The best shape of cluster for the spinless t–V model on the strained honeycomb lattice at n = 1/4

Spinless fermions move on an infinite two-dimensional lattice with sites A and B in each cell. Each cell's bonds, with the far end's cell offset in brackets, are of two types:
  α (zigzag chains): B–A(1,0), B–A(0,1), with t = 1
  β (between chains): A–B, with t = 1.5
Each site has three bonds.

  H = Σ_bonds [−t T_ij + V n_i n_j],

with T_ij = c†_i c_j + h.c. and n_i = c†_i c_i. Here V = 2. There are n = 1/4 fermions per site, or 1/2 per cell, and e is the ground-state energy per site.

Which of these clusters of six sites gives the highest lower bound on e? Sites are named by position, so B10 is site B of cell (1,0).
  (a) A02 B02 B11 A12 B20 A21
  (b) A01 B01 A02 B10 A11 A20
  (c) B00 A01 B01 A02 B10 A11
  (d) A00 B00 A01 B01 A02 A11
  (e) A01 B01 B10 A11 B11 A12
  (f) A00 B00 A01 B01 B10 A11
  (g) A00 B00 A01 B01 A11 B11
  (h) A00 B00 A01 B01 A10 B10
  (i) B00 A01 B01 A10 B10 A11

Bounds are rounded outwards (lower ones down, upper ones up). Gaps come from the printed numbers.

Averaging a ground state over the lattice's symmetries keeps its energy and gives equivalent terms equal means. All sites are equivalent. So if a cluster operator h has the same total coefficient, for each type of term, as one cell of H − μ Σ n_i, then 2e − 0.5μ = ⟨h⟩, which is at least the lowest level λ of h over all sectors of particle number. Each bound has its own best μ, and a cluster's means refer to a mixture of the lowest states of h with the right density. A cell has two α bonds and one β bond, so with the sites numbered as listed, equal weights are:
cluster | bonds | shape | weight of a bond (α, β) | of a site
(a) | α 24 34 36 56, β 12 | path | 1/2, 1 | 1/3
(b) | α 23 25 45 46, β 12 | tree | 1/2, 1 | 1/3
(c) | α 12 34 36 56, β 23 | tree | 1/2, 1 | 1/3
(d) | α 23 45 46, β 12 34 | tree | 2/3, 1/2 | 1/3
(e) | α 24 34 56, β 12 45 | tree | 2/3, 1/2 | 1/3
(f) | α 23 46 56, β 12 34 | path | 2/3, 1/2 | 1/3
(g) | α 23 45, β 12 34 56 | path | 1, 1/3 | 1/3
(h) | α 23 25, β 12 34 56 | tree | 1, 1/3 | 1/3
(i) | α 12 14 36 56, β 23 45 | 6-ring | 1/2, 1/2 | 1/3

Upper bounds come from trial states. Uncorrelated sites, filled at random, have energy 0.1875. A Hartree–Fock state with about equal densities on all sites gives e ≤ −0.5578. Separate strips holding 11/12 of the bonds, in matrix-product states of bond dimension 50, give e ≤ −0.5512. A gap is the distance from a lower bound to −0.5578, relative to the energy 0.1875 + 0.5578 = 0.7453 gained over the uncorrelated sites.

Each bound is at its best μ. N lists the particle numbers in one optimal mixture, with uncertified probabilities.
cluster | equal weights | optimized weights | gap | N | seconds
(a) | −0.9824 | −0.8148 | 34% | 1 (0.50), 2 (0.50) | 0.1
(b) | −0.9831 | −0.7953 | 32% | 1 (0.50), 2 (0.50) | <0.1
(c) | −0.9417 | −0.7569 | 27% | 1 (0.60), 2 (0.30), 3 (0.10) | <0.1
(d) | −0.8417 | −0.7688 | 28% | 1 (0.50), 2 (0.50) | <0.1
(e) | −0.8109 | −0.7476 | 25% | 1 (0.575), 2 (0.350), 3 (0.075) | <0.1
(f) | −0.8237 | −0.7947 | 32% | 1 (0.50), 2 (0.50) | <0.1
(g) | −0.8880 | −0.7990 | 32% | 1 (0.50), 2 (0.50) | <0.1
(h) | −0.8422 | −0.7479 | 26% | 1 (0.59), 2 (0.32), 3 (0.09) | <0.1
(i) | −0.7523 | −0.7077 | 20% | 1 (0.50), 2 (0.50) | <0.1

Cluster (i) is best either way. Here a cluster with more bonds always gives the better optimized bound. Reweighting helps (b) most, by 0.1878.

The weights of (a), at μ = −2.54, round to
  h = −0.49 T_24 − 0.73 T_34 − 0.55 T_36 − 0.23 T_56 − 1.5 T_12 + 1.69 n_2 n_4 + 0.91 n_3 n_4 + 0.87 n_3 n_6 + 0.53 n_5 n_6 + 2 n_1 n_2 + 1.29 n_1 + 1.67 n_2 + 0.8 n_3 + 0.72 n_4 + 0.13 n_5 + 0.47 n_6.
With 0, 1, 2, … fermions the lowest levels are about 0.00, −0.360, −0.359, 0.05, 1.62, 4.86, 11.08. The proved minimum gives e ≥ [−0.3599 − 2.54 × 0.5]/2 ≥ −0.8150. A separate certificate, not shown, has less rounded coefficients, and its own minimum over all particle numbers gives −0.8148.

The weights of (e), at μ = −1.52, round to
  h = −1.02 T_24 − 0.44 T_34 − 0.54 T_56 − 0.5 T_12 − T_45 + 1.8 n_2 n_4 + 1.19 n_3 n_4 + 1.01 n_5 n_6 + 0.73 n_1 n_2 + 1.27 n_4 n_5 + 0.19 n_1 + 0.71 n_2 − 0.18 n_3 + 1.35 n_4 + 0.74 n_5 + 0.23 n_6.
The levels are about 0.00, −0.736, −0.734, −0.735, 0.49, 2.74, 9.04. The proved minimum gives e ≥ [−0.7356 − 1.52 × 0.5]/2 = −0.7478. A separate certificate with less rounded coefficients gives −0.7476.

For (i), at μ = −1.47, h is the sum over rows of the coefficient times the average of the operators.
operators | equal share | mean at equal shares (uncertified) | optimized coefficient, rounded
n_i, total 2.94:
  n_1, n_6 | 1/3 | 0.11 | 0.46
  n_2, n_3, n_4, n_5 | 2/3 | 0.32 | 2.48
The terms that leave no choice add −2(T_12 + T_14 + T_36 + T_56)/4 − 1.5(T_23 + T_45)/2 + 4(n_1 n_2 + n_1 n_4 + n_3 n_6 + n_5 n_6)/4 + 2(n_2 n_3 + n_4 n_5)/2.
The levels are about 0.00, −0.680, −0.681, −0.19, 1.93, 5.23, 8.94. The proved minimum gives e ≥ [−0.6814 − 1.47 × 0.5]/2 = −0.7082. A separate certificate with less rounded coefficients gives −0.7077. Equal weights let ⟨n_2⟩ exceed ⟨n_1⟩ by 0.21, and the optimum brings both to about 0.25.

The gap 0.1499 of (i) splits among the terms of H by the difference of their uncertified means:
term | coefficient per site | mean in the bound | in the best trial state | part of the gap
T_ij on α bonds | −1 | 0.384 | 0.330 | 0.054
T_ij on β bonds | −0.75 | 0.459 | 0.421 | 0.029
n_i n_j on α bonds | 2 | 0.009 | 0.035 | 0.052
n_i n_j on β bonds | 1 | 0.003 | 0.018 | 0.015

Two shapes can share H, each adding its own λ. Pairing (i) with (a), (b), (c), (d), (e), (f), (g) or (h) gains nothing at this precision.

Result: −0.7077 ≤ e ≤ −0.5578, a gap of 20%. The lower bound comes from the separate certificate for cluster (i).

With V set to zero, the optimized bounds become (a) −0.8291, (b) −0.8152, (c) −0.7846, (d) −0.7927, (e) −0.7750, (f) −0.8118, (g) −0.8143, (h) −0.7750 and (i) −0.7383, so the lead is unchanged.